Proving the ground-state spin of a seven-site cluster with 10 bonds as the repulsion varies

The seven sites have one orbital each, and the 10 bonds are 1–2–3–4–5–6, 1–4, 1–6, 1–7, 3–5 and 3–6. The Hamiltonian is H = −t Σ hᵢⱼ + U Σ nᵢ↑nᵢ↓, where hᵢⱼ = Σσ (c†ᵢσ cⱼσ + h.c.) hops along a bond. Here t = 1, so energies are in units of t.

E(S) is the finite model's lowest energy with six electrons and total spin S. Which spin is lowest at each point of 0.25 ≤ U ≤ 1.5?

Lower bounds are rounded down, intervals where the spin is proved are rounded inwards, and those that contain a crossing outwards. Percentages come from the printed intervals.

The one-electron levels are −3.138, −1.097, −0.281, 0, 0.614, 1.288 and 2.614, so six free electrons close a shell below a gap of 0.281. Values on a grid prove nothing in between, but each E is a minimum of functions linear in U, and so is concave. It therefore lies above the chord through any two lower bounds, between their points, and below the straight line ⟨H(U)⟩ of any one trial state, whose slope is that state's number of doubly occupied sites. The lower bounds below come from verified Cholesky factorizations (the numbers of multiplets are 490 for S = 0 and 588 for S = 1; 0.6 s in all), and the lines from the lowest state at each point, rounded upwards.

U | E(0) ≥ | line above E(0) | E(1) ≥ | line above E(1) | other spins ≥
0.25 | −8.6700 | −9.0249 + 1.4201U | −8.4918 | −8.7455 + 1.0153U | −6.8771
0.7 | −8.0559 | −8.9719 + 1.3088U | −8.0542 | −8.7051 + 0.9301U | −6.5957
0.707 | −8.0467 | −8.9707 + 1.3071U | −8.0477 | −8.7042 + 0.9288U | −6.5915
1 | −7.7248 | −8.6401 + 0.9155U | −7.7835 | −8.6581 + 0.8747U | −6.4177
1.5 | −7.2930 | −8.5122 + 0.8129U | −7.3686 | −8.5475 + 0.7861U | −6.1387

The lines above E(1) from U = 1 and 1.5 meet at U ≈ 1.2483, at a height of −7.5662. The nearest rival chord, under E(0), is at −7.5104 there and clears both ends too, so S = 1 on that whole interval. Between U = 0.7 and 0.707, the chord under E(1) minus the line −8.9719 + 1.3088U above E(0) goes from 0.00154 to −0.0011216, which gives S = 0 from 0.7 up to 0.7040. Between U = 1 and 0.707, the chord under E(0) minus the line −8.6581 + 0.8747U above E(1) goes from 0.0586 to −0.0070129, which gives S = 1 from 1 down to 0.739. The points were chosen one at a time, each near the middle of a long stretch that was still open. Using every interval's chords and the lines from its two ends, they decide this much:

point added | proved | share of the range left open
0.25 and 1.5 | S = 0 on (0.25, 0.59); S = 1 on (1.27, 1.5) | 54%
1 | S = 0 on (0.25, 0.62); S = 1 on (0.85, 1.5) | 18%
0.7 | S = 0 on (0.25, 0.703); S = 1 on (0.711, 1.5) | 0.64%
0.707 | S = 0 on (0.25, 0.704); S = 1 on (0.7049, 1.5) | 0.072%

The singlet and the triplet cross somewhere in 0.7040 ≤ U ≤ 0.7049. At U = 0.707 their lines' slopes are 1.3071 and 0.9288, so raising U favours the triplet.